Replacing the long-range repulsion in a 12-dot piece of the triangular lattice by a short-range lower bound

The dots, with one orbital each, lie on a triangular grid:

         1       2   3
   4   5   6       7   8
 9  10      11  12

The 16 nearest-neighbour bonds are 2–3, 4–5–6, 7–8, 9–10, 11–12, 1–5, 1–6, 2–7, 3–7, 3–8, 4–9, 4–10, 5–10, 6–11 and 7–12. The Hamiltonian is H = −t Σ hᵢⱼ + U Σ nᵢ↑nᵢ↓ + Σ Vᵢⱼnᵢnⱼ, where hᵢⱼ = Σσ (c†ᵢσ cⱼσ + h.c.) hops along a bond. Here t = 1 and U = 20, so energies are in units of t. The last sum has each pair of dots once. At r spacings apart, Vᵢⱼ is 6/r rounded to 0.01.

E₀ is the lowest energy of this finite extended Hubbard model with three electrons. How much of the repulsion can a short-range model keep, while staying below it as an operator?

Bounds are rounded outwards (lower ones down, upper ones up), and the uniform repulsion W is rounded down. Errors come from the printed numbers.

Up to one-body terms the repulsion is ½Σᵢⱼ Vᵢⱼnᵢnⱼ, with Vᵢᵢ = U. Some of its rows are:
dot 1: 20.00, 3.00, 2.00, 3.46, 6.00, 6.00, 2.27, 1.66, 2.27, 3.00, 3.00, 2.27
dot 2: 3.00, 20.00, 6.00, 1.66, 2.27, 3.46, 6.00, 3.46, 1.38, 1.73, 3.00, 3.46
dot 3: 2.00, 6.00, 20.00, 1.31, 1.66, 2.27, 6.00, 6.00, 1.13, 1.38, 2.27, 3.00
dot 4: 3.46, 1.66, 1.31, 20.00, 6.00, 3.00, 1.50, 1.20, 6.00, 6.00, 2.27, 1.66
dot 5: 6.00, 2.27, 1.66, 6.00, 20.00, 6.00, 2.00, 1.50, 3.46, 6.00, 3.46, 2.27
dot 6: 6.00, 3.46, 2.27, 3.00, 6.00, 20.00, 3.00, 2.00, 2.27, 3.46, 6.00, 3.46

Put xᵢ = nᵢ − ρᵢ, with ρ = (0.26, 0.1, 0.35, 0.28, 0.19, 0.34, 0.25, 0.29, 0.46, 0.24, 0.18, 0.06) rounded from the density of H's numerical ground state and adjusted so that Σxᵢ = 0; all eigenvalues below are on such neutral vectors. If V − W is positive semidefinite on them, dropping ½x·(V − W)x can only lower the energy. This is Onsager's argument, and it leaves the repulsion W and a one-body potential. The simpler model's ground state, tried in the full H, also gives an upper bound. A uniform on-site W can be as large as V's least eigenvalue, 11.939, whose charge pattern is (0.01, −0.03, −0.05, −0.27, 0.51, −0.45, 0.29, −0.06, 0.25, −0.26, 0.39, −0.31). With W = 11.93, the dropped term's mean in H's numerical ground state is spread over V's eigenvectors as follows.

eigenvalue v | ⟨x²⟩ along it | ½(v − 11.93)⟨x²⟩
11.939 | 0.2423 | 0.001
12.173 | 0.2106 | 0.026
12.729 | 0.2555 | 0.102
13.253 | 0.2851 | 0.189
13.860 | 0.2647 | 0.255
14.781 | 0.2784 | 0.397
15.158 | 0.2103 | 0.339
16.405 | 0.1786 | 0.400
19.750 | 0.1300 | 0.508
22.632 | 0.0481 | 0.257
31.997 | 0.0179 | 0.180

A small semidefinite program then chooses, for each of three ranges, a W that is positive semidefinite on neutral vectors and makes that mean nearly least, and V − W ⪰ 0 is checked exactly after rounding. The longest-ranged W is not shown. The table has each entry where some W isn't 0.

dot or pair | V | W on-site | W up to one bond
1 | 20.00 | 14.29 | 16.27
2 | 20.00 | 10.19 | 15.25
3 | 20.00 | 13.74 | 16.98
4 | 20.00 | 13.46 | 15.03
5 | 20.00 | 9.99 | 15.06
6 | 20.00 | 11.31 | 14.59
7 | 20.00 | 12.77 | 15.57
8 | 20.00 | 12.79 | 16.68
9 | 20.00 | 12.75 | 17.19
10 | 20.00 | 13.33 | 15.69
11 | 20.00 | 13.03 | 15.34
12 | 20.00 | 8.78 | 14.84
1–5 | 6.00 | 0 | 2.22
1–6 | 6.00 | 0 | 2.03
2–3 | 6.00 | 0 | 2.35
2–7 | 6.00 | 0 | 2.20
3–7 | 6.00 | 0 | 2.67
3–8 | 6.00 | 0 | 2.98
4–5 | 6.00 | 0 | 1.50
4–9 | 6.00 | 0 | 2.49
4–10 | 6.00 | 0 | 1.92
5–6 | 6.00 | 0 | 1.78
5–10 | 6.00 | 0 | 1.55
6–11 | 6.00 | 0 | 1.43
7–8 | 6.00 | 0 | 2.37
7–12 | 6.00 | 0 | 1.51
9–10 | 6.00 | 0 | 2.63
11–12 | 6.00 | 0 | 1.96

Each interacting model's energy is certified by Cholesky factorization in every spin sector, in about 0.04 s. The best determinant found, with Sᶻ = 3/2, gives −0.265, which is 0.129 above the last row's upper bound. Errors are measured from that bound, as shares of this correlation energy.

W | largest eigenvalue of V − W | dropped term's mean in H's state | Σ⟨nᵢ↑nᵢ↓⟩ in the simpler model | E₀ ≥ | E₀ ≤ | lower bound's error
none (Hartree) | 32.00 | 15.309 | 0.69 | −22.396 | 18.803 | 17056%
uniform on-site | 20.07 | 2.654 | 0.02 | −4.128 | 1.189 | 2895%
on-site | 19.71 | 1.968 | 0.01 | −4.492 | 1.947 | 3177%
up to one bond | 10.37 | 0.557 | 0.004 | −1.054 | −0.168 | 512%
up to two bonds | 8.71 | 0.256 | 0.004 | −0.682 | −0.302 | 223%
all of V | 0.00 | 0.000 | 0.003 | −0.395 | −0.394 | –

A lower bound loses the dropped mean plus whatever the simpler model gains by relaxing: in the row “on-site”, 1.968 + 2.130 = 4.098. Cutting V off in the fluctuations x, while keeping the one-body potential, isn't safe. Taking U alone or U and the bonds' Vᵢⱼ as W leaves least eigenvalues of −8.06 and −8.92 in V − W, and gives energies of about 5.032 and −0.166, both above E₀.